Example 1. Bounds on the energy as H1–C minus H1–Al changes: O=CH···H···AlH₂ with H1 1.11 Å from C and 2.84 Å from Al (doublet), in 6-31G

The reacting complex O=CH···H···AlH₂, with H1 1.11 Å from C and 2.84 Å from Al, in a straight line. Its nuclei are fixed at these points, in Å:
H1 −0.311 −0.673 0
C −0.447 −1.774 0
O 0.468 −2.538 0
H4 −1.5 −2.103 0
Al 0.037 2.146 0
H6 −1.202 3.081 0
H7 1.467 2.751 0
We keep 17 electrons in 32 localized ROHF/6-31G orbitals of the doublet, and freeze 14 core electrons. They are 8 filled, 1 half filled, 7 empty valence and 16 outer. We vary H1–C minus H1–Al, and find the orbitals anew at each point.

At each point H is the Hamiltonian in those orbitals, defined by its integrals rounded to doubles, and E₀ is its lowest doublet energy, in this finite basis and not the continuum. Energies are in millihartree, measured from −356.78933 hartree. Hartree–Fock means the solution that our iterations reach, which need not be the lowest. Bounds are proved, rounding errors included, and other numbers are only computed. The bounds are rounded outwards, and the windows between them come from the printed numbers. A solve can stop short of its optimum, usually by under 0.1 millihartree, so two solves of the same program can differ slightly.

A lower bound L comes from a semidefinite program that writes H − L as a sum of squares, plus terms that vanish at this electron number and spin. The P, Q and G conditions supply the squares O†O in which O is a sum of terms a_p a_q (P), of terms a†_p a†_q (Q), or of terms a†_p a_q and a constant (G). The T2′ condition supplies (C + u)†(C + u) + (C + v)(C + v)†, whose three-body parts cancel. Here C is a sum of cubic terms a†_p a_q a_r, and u and v are sums of single annihilators. The T1 condition supplies C†C + CC† with C a sum of terms a_p a_q a_r. We take the state with S_z = S, and call cubic terms doublet or quartet as they change S_z by ½ or 3/2. The quartet part of T2′ has no u or v, so it is plain T2. The dual program minimizes the energy over one- and two-electron density matrices that give the vanishing terms a zero mean and no allowed square a negative one. No real state need have these relaxed density matrices. A square's mean is a quadratic form in its coefficients, so each condition says that this form's matrix has no negative eigenvalue. To write it, we normal-order the terms with respect to Hartree–Fock, and count distinct products of spin-orbital operators as orthonormal.

In the tables of lower bounds, each row adds its own conditions to P, Q and G. T2′ there means its doublet part. Some rows restrict the index triples pqr of C, but not u and v. Occupied means filled or half filled in Hartree–Fock, and outer orbitals are the empty ones beyond the valence shells. Before the bound comes the lowest eigenvalue of the added matrix at the relaxed density matrices of P, Q and G, in thousandths. A negative eigenvalue is a violation, and any above −0.05 is shown as 0.

Upper bounds come from selected-CI trial states of up to about a million determinants. For each state we try two or more choices of orbitals and starting point, suggested by a rough solve with the whole T2′ doublet, and keep the most promising. The number in brackets after each upper bound is the state's second-order perturbation correction, which estimates how far the bound is from the truth, unless the search has missed a lower state. Where a second-order correction has too many terms to sum, we estimate it from a random sample of them. After the rough solve, each solve starts near the trial state's density matrices or from an earlier solution, so a relaxed value that hardly affects the lower bound can stay too close to the trial state's.

To gauge the correlation, we look at some of the strongest pair excitations, which move both electrons of a filled orbital i to an empty one a. Each couples to Hartree–Fock by K = (ia|ia) and lies Δ above it, so mixing in that one alone changes the energy by Δ/2 − √(Δ²/4 + K²). We also test some standard approximations, for the same H, against the bounds, and round them towards the bounds. The Hartree–Fock and coupled-cluster equations have several solutions, and we give the ones that our iterations reach. Our Hartree–Fock solution need not be the lowest, and the approximations' errors depend on it. A leading U means that the method starts from unrestricted Hartree–Fock. Such a method mixes spins, so it may describe a lower state of another spin. We seek an unrestricted Hartree–Fock solution from ten random starts, go on with the most promising, and give it wherever it converges to more than 0.1 below the restricted one. We discard a search that doesn't converge, even if it has already gone far lower.

At −1.73 Å.
Hartree–Fock gives 0.0, and unrestricted −0.4 with ⟨S²⟩ = 0.76.
Pair excitations: πz(C–O) → πz*(C–O) has K = 169 and Δ = 786, which give −34.8; σ(C–H4) → σ*(C–H4) has K = 157 and Δ = 1748, which give −14.0.
Approximations: MP2 −247.1, CCSD −271.3, CCSD(T) −277.7, UMP2 −246.0, UCCSD −271.3, UCCSD(T) −277.7.
The trial state has the natural occupations …, 1.96, 1.92, 1.00, 0.08, 0.03, …, and gives E₀ ≤ −276.5 (−2.6).
conditions | T2′ triples | lowest eigenvalue | E₀ ≥ | window
P, Q and G alone | 0 | – | −347.8 | 71.3
T2 quartet | – | −10.2 | −328.8 | 52.3
T2′ with a repeated index | 3008 | −13.2 | −336.5 | 60.0
T2′ with q and r occupied | 2592 | −17.7 | −325.2 | 48.7
T2′ with at most one outer index | 16384 | −29.6 | −290.9 | 14.4
T2′ in full | 32768 | −33.2 | −281.1 | 4.6
Too high: MP2 by at least 29.4, CCSD by at least 5.2, UMP2 by at least 30.5 and UCCSD by at least 5.2. Between the bounds or within 0.1 of them: CCSD(T) and UCCSD(T).

At −1.10 Å, where the nuclei that differ from the full geometry above are at H1 −0.306 −0.632 0; Al −0.03 1.601 0; H6 −1.269 2.536 0; H7 1.4 2.206 0.
Hartree–Fock gives 15.7, and unrestricted 14.2 with ⟨S²⟩ = 0.80.
Pair excitations: πz(C–O) → πz*(C–O) has K = 168 and Δ = 791, which give −34.2; σ(C–H4) → σ*(C–H4) has K = 155 and Δ = 1762, which give −13.5.
Approximations: MP2 −235.5, CCSD −259.8, CCSD(T) −266.6, UMP2 −231.7, UCCSD −259.8, UCCSD(T) −266.5.
The trial state has the natural occupations …, 1.96, 1.92, 1.00, 0.08, 0.03, …, and gives E₀ ≤ −264.8 (−3.1).
conditions | T2′ triples | lowest eigenvalue | E₀ ≥ | window
P, Q and G alone | 0 | – | −342.9 | 78.1
T2 quartet | – | −11.1 | −322.3 | 57.5
T2′ with a repeated index | 3008 | −14.5 | −330.8 | 66.0
T2′ with q and r occupied | 2592 | −21.1 | −318.8 | 54.0
T2′ with at most one outer index | 16384 | −35.8 | −280.9 | 16.1
T2′ in full | 32768 | −39.4 | −270.4 | 5.6
Too high: MP2 by at least 29.3, CCSD by at least 5.0, UMP2 by at least 33.1 and UCCSD by at least 5.0. Between the bounds or within 0.1 of them: CCSD(T) and UCCSD(T).

At −0.73 Å, where the nuclei that differ from the full geometry above are at H1 −0.298 −0.564 0; Al −0.058 1.372 0; H6 −1.298 2.307 0; H7 1.372 1.977 0.
Hartree–Fock gives 35.1, and unrestricted 31.4 with ⟨S²⟩ = 0.84.
Pair excitations: πz(C–O) → πz*(C–O) has K = 168 and Δ = 798, which give −33.9; σ(C–H4) → σ*(C–H4) has K = 152 and Δ = 1785, which give −12.9.
Approximations: MP2 −221.3, CCSD −245.3, CCSD(T) −252.6, UMP2 −214.7, UCCSD −245.3, UCCSD(T) −252.3.
The trial state has the natural occupations …, 1.96, 1.92, 1.00, 0.08, 0.03, …, and gives E₀ ≤ −250.3 (−3.7).
conditions | T2′ triples | lowest eigenvalue | E₀ ≥ | window
P, Q and G alone | 0 | – | −335.4 | 85.1
T2 quartet | – | −18.3 | −313.1 | 62.8
T2′ with a repeated index | 3008 | −18.3 | −322.0 | 71.7
T2′ with q and r occupied | 2592 | −23.9 | −310.9 | 60.6
T2′ with at most one outer index | 16384 | −43.0 | −267.9 | 17.6
T2′ in full | 32768 | −46.6 | −256.7 | 6.4
Too high: MP2 by at least 29.0, CCSD by at least 5.0, UMP2 by at least 35.6 and UCCSD by at least 5.0. Between the bounds or within 0.1 of them: CCSD(T) and UCCSD(T).

At −0.45 Å, where the nuclei that differ from the full geometry above are at H1 −0.284 −0.454 0; Al −0.066 1.312 0; H6 −1.305 2.248 0; H7 1.364 1.918 0.
Hartree–Fock gives 51.9, and unrestricted 44.8 with ⟨S²⟩ = 0.87.
Pair excitations: πz(C–O) → πz*(C–O) has K = 166 and Δ = 810, which give −32.7; σ(C–H4) → σ*(C–H4) has K = 146 and Δ = 1819, which give −11.6.
Approximations: MP2 −210.0, CCSD −232.7, CCSD(T) −240.6, UMP2 −200.6, UCCSD −232.8, UCCSD(T) −240.3.
The trial state has the natural occupations …, 1.96, 1.92, 1.00, 0.08, 0.04, …, and gives E₀ ≤ −238.1 (−3.9).
conditions | T2′ triples | lowest eigenvalue | E₀ ≥ | window
P, Q and G alone | 0 | – | −328.2 | 90.1
T2 quartet | – | −23.5 | −304.7 | 66.6
T2′ with a repeated index | 3008 | −21.5 | −314.0 | 75.9
T2′ with q and r occupied | 2592 | −26.2 | −303.9 | 65.8
T2′ with at most one outer index | 16384 | −48.5 | −256.7 | 18.6
T2′ in full | 32768 | −52.1 | −245.1 | 7.0
Too high: MP2 by at least 28.1, CCSD by at least 5.4, UMP2 by at least 37.5 and UCCSD by at least 5.3. Between the bounds or within 0.1 of them: CCSD(T) and UCCSD(T).

At −0.17 Å, where the nuclei that differ from the full geometry above are at H1 −0.263 −0.286 0; Al −0.059 1.372 0; H6 −1.298 2.307 0; H7 1.371 1.977 0.
Hartree–Fock gives 57.3, and unrestricted 48.9 with ⟨S²⟩ = 0.87.
Pair excitations: πz(C–O) → πz*(C–O) has K = 163 and Δ = 831, which give −30.8; σ(Al–H7) → σ*(Al–H7) has K = 111 and Δ = 1149, which give −10.6.
Approximations: MP2 −205.2, CCSD −226.9, CCSD(T) −235.3, UMP2 −195.2, UCCSD −227.3, UCCSD(T) −234.9.
The trial state has the natural occupations …, 1.96, 1.92, 1.00, 0.08, 0.04, …, and gives E₀ ≤ −232.9 (−4.0).
conditions | T2′ triples | lowest eigenvalue | E₀ ≥ | window
P, Q and G alone | 0 | – | −321.8 | 88.9
T2 quartet | – | −20.9 | −298.6 | 65.7
T2′ with a repeated index | 3008 | −24.0 | −307.5 | 74.6
T2′ with q and r occupied | 2592 | −28.6 | −297.2 | 64.3
T2′ with at most one outer index | 16384 | −49.5 | −251.5 | 18.6
T2′ in full | 32768 | −53.1 | −239.9 | 7.0
Too high: MP2 by at least 27.7, CCSD by at least 6.0, UMP2 by at least 37.7 and UCCSD by at least 5.6. Between the bounds or within 0.1 of them: CCSD(T) and UCCSD(T).

At 0.20 Å, where the nuclei that differ from the full geometry above are at H1 −0.226 0.012 0; Al −0.03 1.6 0; H6 −1.27 2.536 0; H7 1.4 2.206 0.
Hartree–Fock gives 44.1, and unrestricted 38.6 with ⟨S²⟩ = 0.84.
Pair excitations: πz(C–O) → πz*(C–O) has K = 160 and Δ = 851, which give −29.1; σ(Al–H7) → σ*(Al–H7) has K = 114 and Δ = 1134, which give −11.3.
Approximations: MP2 −213.5, CCSD −234.7, CCSD(T) −242.9, UMP2 −206.0, UCCSD −235.1, UCCSD(T) −242.6.
The trial state has the natural occupations …, 1.96, 1.92, 1.01, 0.08, 0.04, …, and gives E₀ ≤ −241.2 (−3.6).
conditions | T2′ triples | lowest eigenvalue | E₀ ≥ | window
P, Q and G alone | 0 | – | −321.4 | 80.2
T2 quartet | – | −13.6 | −300.3 | 59.1
T2′ with a repeated index | 3008 | −21.1 | −308.4 | 67.2
T2′ with q and r occupied | 2592 | −29.7 | −297.0 | 55.8
T2′ with at most one outer index | 16384 | −44.7 | −258.2 | 17.0
T2′ in full | 32768 | −48.1 | −247.2 | 6.0
Too high: MP2 by at least 27.7, CCSD by at least 6.5, UMP2 by at least 35.2 and UCCSD by at least 6.1. Between the bounds or within 0.1 of them: CCSD(T) and UCCSD(T).

At 0.83 Å, where the nuclei that differ from the full geometry above are at H1 −0.154 0.598 0.
Hartree–Fock gives 26.8, and unrestricted 22.9 with ⟨S²⟩ = 0.80.
Pair excitations: πz(C–O) → πz*(C–O) has K = 158 and Δ = 864, which give −28.0; σ(Al–H7) → σ*(Al–H7) has K = 115 and Δ = 1124, which give −11.6.
Approximations: MP2 −228.4, CCSD −248.8, CCSD(T) −256.8, UMP2 −223.5, UCCSD −249.2, UCCSD(T) −256.6.
The trial state has the natural occupations …, 1.96, 1.92, 1.01, 0.08, 0.03, …, and gives E₀ ≤ −256.0 (−2.9).
conditions | T2′ triples | lowest eigenvalue | E₀ ≥ | window
P, Q and G alone | 0 | – | −326.5 | 70.5
T2 quartet | – | −13.1 | −307.8 | 51.8
T2′ with a repeated index | 3008 | −16.5 | −314.9 | 58.9
T2′ with q and r occupied | 2592 | −25.0 | −304.0 | 48.0
T2′ with at most one outer index | 16384 | −36.1 | −271.0 | 15.0
T2′ in full | 32768 | −39.9 | −260.7 | 4.7
Too high: MP2 by at least 27.6, CCSD by at least 7.2, UMP2 by at least 32.5 and UCCSD by at least 6.8. Between the bounds or within 0.1 of them: CCSD(T) and UCCSD(T).

The best bounds put the energy relative to −1.73 Å in these intervals.
point | at least | at most
−1.10 Å | 6.1 | 16.3
−0.73 Å | 19.8 | 30.8
−0.45 Å | 31.4 | 43.0
−0.17 Å | 36.6 | 48.2
0.20 Å | 29.3 | 39.9
0.83 Å | 15.8 | 25.1
They prove that −1.73 Å is the lowest of these points. They also prove a barrier along this path, since −0.17 Å lies above a point on each side of it. Another path may be lower.

Example 2. Bounds on the energy as the distance changes: GeAs at 2.22 Å (doublet), in 6-31G

The definitions and methods carry over from above, with every symbol now referring to this example.

GeAs, with its nuclei 2.22 Å apart along z. We keep 9 electrons in 26 localized ROHF/6-31G orbitals of the doublet, and freeze 56 core electrons. They are 4 filled, 1 half filled, 3 empty valence and 18 outer. We vary the distance, and find the orbitals anew at each point.

Energies are in millihartree, measured from −4308.81879 hartree.

In the tables of lower bounds, each row adds its own conditions to P, Q and G. Before the bound comes the lowest eigenvalue of the added matrix at the relaxed density matrices of P, Q and G (in the last row, of T1 and the T2 quartet at those of T2′), in thousandths. The charge is the net charge of As, from intrinsic atomic orbitals (built on a minimal ANO-RCC basis), with each outer orbital counted on its own atom.

Our Hartree–Fock solution need not be the lowest, and the approximations' errors depend on it.

At 1.95 Å.
Hartree–Fock gives 25.2, and unrestricted 16.4 with ⟨S²⟩ = 1.28.
Pair excitations: πx(Ge–As) → πx*(Ge–As) has K = 80 and Δ = 399, which give −15.4; σ′(Ge–As) → πx*(Ge–As) has K = 51 and Δ = 691, which give −3.7.
Approximations: MP2 −90.0, CCSD −96.2, CCSD(T) −100.9, UMP2 −66.3, UCCSD −96.8, UCCSD(T) −100.4.
The trial state has the natural occupations …, 1.91, 1.91, 1.02, 0.09, 0.09, … and the charge −0.07, and gives E₀ ≤ −102.5 (−0.03).
conditions | T2′ triples | lowest eigenvalue | E₀ ≥ | window | relaxed charge
P, Q and G alone | 0 | – | −135.0 | 32.5 | −0.05
T1 | – | −25.4 | −125.0 | 22.5 | −0.05
T2 quartet | – | −25.4 | −124.3 | 21.8 | −0.05
T2′ with at least two indices occupied | 1700 | −26.4 | −117.2 | 14.7 | −0.06
T2′ with no outer index | 512 | −33.7 | −124.4 | 21.9 | −0.06
T2′ in full | 17576 | −44.4 | −104.1 | 1.6 | −0.06
T2′, T1 and the T2 quartet | – | −0.1 | −104.1 | 1.6 | −0.06
Too high: MP2 by at least 12.5, CCSD by at least 6.3, CCSD(T) by at least 1.6, UMP2 by at least 36.2, UCCSD by at least 5.7 and UCCSD(T) by at least 2.1.

At 2.22 Å.
Hartree–Fock gives 0.0, and unrestricted −23.6 with ⟨S²⟩ = 1.89.
Pair excitations: πy(Ge–As) → πy*(Ge–As) has K = 81 and Δ = 322, which give −19.2; σ′(Ge–As) → πx*(Ge–As) has K = 53 and Δ = 675, which give −4.1.
Approximations: MP2 −124.8, CCSD −129.9, CCSD(T) −136.5, UMP2 −88.6, UCCSD −130.5, UCCSD(T) −134.9.
The trial state has the natural occupations …, 1.87, 1.87, 1.02, 0.13, 0.13, … and the charge −0.08, and gives E₀ ≤ −138.8 (−0.03).
conditions | T2′ triples | lowest eigenvalue | E₀ ≥ | window | relaxed charge
P, Q and G alone | 0 | – | −179.2 | 40.4 | −0.06
T1 | – | −31.3 | −167.6 | 28.8 | −0.07
T2 quartet | – | −34.4 | −168.7 | 29.9 | −0.06
T2′ with at least two indices occupied | 1700 | −40.9 | −157.9 | 19.1 | −0.07
T2′ with no outer index | 512 | −45.2 | −164.3 | 25.5 | −0.07
T2′ in full | 17576 | −59.1 | −141.3 | 2.5 | −0.08
T2′, T1 and the T2 quartet | – | −0.2 | −141.3 | 2.5 | −0.08
Too high: MP2 by at least 14.0, CCSD by at least 8.9, CCSD(T) by at least 2.3, UMP2 by at least 50.2, UCCSD by at least 8.3 and UCCSD(T) by at least 3.9.

At 2.55 Å.
Hartree–Fock gives 30.7, and unrestricted −39.2 with ⟨S²⟩ = 1.60.
Pair excitations: πy(Ge–As) → πy*(Ge–As) has K = 81 and Δ = 253, which give −23.7; s(Ge) → πx*(Ge–As) has K = 54 and Δ = 775, which give −3.7.
Approximations: MP2 −106.1, CCSD −109.2, CCSD(T) −119.4, UMP2 −94.8, UCCSD −127.1, UCCSD(T) −130.9.
The trial state has the natural occupations …, 1.92, 1.80, 0.97, 0.20, 0.07, … and the charge −0.12, and gives E₀ ≤ −132.9 (−0.02).
conditions | T2′ triples | lowest eigenvalue | E₀ ≥ | window | relaxed charge
P, Q and G alone | 0 | – | −174.5 | 41.6 | −0.09
T1 | – | −37.4 | −163.1 | 30.2 | −0.09
T2 quartet | – | −24.7 | −165.6 | 32.7 | −0.08
T2′ with at least two indices occupied | 1700 | −49.8 | −155.3 | 22.4 | −0.09
T2′ with no outer index | 512 | −57.9 | −160.0 | 27.1 | −0.09
T2′ in full | 17576 | −63.7 | −136.9 | 4.0 | −0.10
T2′, T1 and the T2 quartet | – | −1.6 | −136.9 | 4.0 | −0.10
Too high: MP2 by at least 26.8, CCSD by at least 23.7, CCSD(T) by at least 13.5, UMP2 by at least 38.1, UCCSD by at least 5.8 and UCCSD(T) by at least 2.0.

At 3.00 Å.
Hartree–Fock gives 94.1. Our unrestricted search doesn't converge to a solution more than 0.1 lower here, so we discard it, however low it has gone.
Pair excitations: πy(Ge–As) → πy*(Ge–As) has K = 75 and Δ = 236, which give −21.8; s(Ge) → πx*(Ge–As) has K = 60 and Δ = 718, which give −5.0.
Approximations: MP2 −46.4. Our CCSD iterations don't converge.
The trial state has the natural occupations …, 1.84, 1.55, 0.98, 0.45, 0.16, … and the charge −0.12, and gives E₀ ≤ −105.4 (−0.02).
conditions | T2′ triples | lowest eigenvalue | E₀ ≥ | window | relaxed charge
P, Q and G alone | 0 | – | −144.2 | 38.8 | −0.09
T1 | – | −37.0 | −134.2 | 28.8 | −0.10
T2 quartet | – | −23.2 | −137.2 | 31.8 | −0.09
T2′ with at least two indices occupied | 1700 | −55.0 | −130.6 | 25.2 | −0.10
T2′ with no outer index | 512 | −59.8 | −132.2 | 26.8 | −0.10
T2′ in full | 17576 | −69.7 | −110.3 | 4.9 | −0.11
T2′, T1 and the T2 quartet | – | −3.3 | −110.1 | 4.7 | −0.11
Too high: MP2 by at least 59.0.

At 3.55 Å.
Hartree–Fock gives 144.0. Our unrestricted search doesn't converge to a solution more than 0.1 lower here, so we discard it, however low it has gone.
Pair excitations: πy(Ge–As) → πy*(Ge–As) has K = 59 and Δ = 290, which give −11.5; s(As) → pz(As) has K = 82 and Δ = 824, which give −8.1.
Approximations: MP2 36.5, CCSD −10.8, CCSD(T) −77.8.
The trial state has the natural occupations …, 1.62, 1.23, 0.99, 0.76, 0.38, … and the charge −0.07, and gives E₀ ≤ −81.9 (−0.01).
conditions | T2′ triples | lowest eigenvalue | E₀ ≥ | window | relaxed charge
P, Q and G alone | 0 | – | −113.8 | 31.9 | −0.08
T1 | – | −39.6 | −106.5 | 24.6 | −0.09
T2 quartet | – | −29.7 | −108.8 | 26.9 | −0.07
T2′ with at least two indices occupied | 1700 | −64.5 | −105.5 | 23.6 | −0.08
T2′ with no outer index | 512 | −80.1 | −105.8 | 23.9 | −0.08
T2′ in full | 17576 | −91.2 | −86.0 | 4.1 | −0.08
T2′, T1 and the T2 quartet | – | −4.3 | −85.7 | 3.8 | −0.08
Too high: MP2 by at least 118.4, CCSD by at least 71.1 and CCSD(T) by at least 4.1.

At 4.25 Å.
Hartree–Fock gives 177.2. Our unrestricted search doesn't converge to a solution more than 0.1 lower here, so we discard it, however low it has gone.
Pair excitations: πx(Ge–As) → pz(As) has K = 18 and Δ = 25, which give −9.4; πy(Ge–As) → πy*(Ge–As) has K = 55 and Δ = 307, which give −9.6.
Approximations: MP2 69.1. Our CCSD iterations don't converge.
The trial state has the natural occupations …, 1.31, 1.07, 1.00, 0.92, 0.68, … and the charge −0.02, and gives E₀ ≤ −70.9 (−0.01).
conditions | T2′ triples | lowest eigenvalue | E₀ ≥ | window | relaxed charge
P, Q and G alone | 0 | – | −94.7 | 23.8 | −0.06
T1 | – | −40.8 | −89.5 | 18.6 | −0.04
T2 quartet | – | −29.3 | −91.1 | 20.2 | −0.04
T2′ with at least two indices occupied | 1700 | −67.9 | −88.7 | 17.8 | −0.05
T2′ with no outer index | 512 | −84.1 | −89.7 | 18.8 | −0.04
T2′ in full | 17576 | −93.7 | −73.6 | 2.7 | −0.02
T2′, T1 and the T2 quartet | – | −4.8 | −73.2 | 2.3 | −0.03
Too high: MP2 by at least 140.0.

At 5.15 Å.
Hartree–Fock gives 199.9. Our unrestricted search doesn't converge to a solution more than 0.1 lower here, so we discard it, however low it has gone.
Pair excitations: π′(Ge–As) → pz(As) has K = 18 and Δ = 15, which give −12.0; π(Ge–As) → π*(Ge–As) has K = 57 and Δ = 318, which give −9.9.
Approximations: MP2 74.6. Our CCSD iterations don't converge.
The trial state has the natural occupations …, 1.12, 1.02, 1.00, 0.98, 0.88, … and the charge 0.00, and gives E₀ ≤ −67.8 (0.00).
conditions | T2′ triples | lowest eigenvalue | E₀ ≥ | window | relaxed charge
P, Q and G alone | 0 | – | −87.1 | 19.3 | −0.03
T1 | – | −39.8 | −82.7 | 14.9 | −0.01
T2 quartet | – | −30.3 | −84.3 | 16.5 | −0.02
T2′ with at least two indices occupied | 1700 | −40.4 | −81.9 | 14.1 | −0.03
T2′ with no outer index | 512 | −70.0 | −83.0 | 15.2 | −0.03
T2′ in full | 17576 | −78.0 | −70.1 | 2.3 | 0.00
T2′, T1 and the T2 quartet | – | −4.1 | −69.5 | 1.7 | 0.00
Too high: MP2 by at least 142.4.

The best bounds put the energy relative to 2.22 Å in these intervals.
point | at least | at most
1.95 Å | 34.7 | 38.8
2.55 Å | 1.9 | 8.4
3.00 Å | 28.7 | 35.9
3.55 Å | 53.1 | 59.4
4.25 Å | 65.6 | 70.4
5.15 Å | 69.3 | 73.5
They prove that 2.22 Å is the lowest of these points.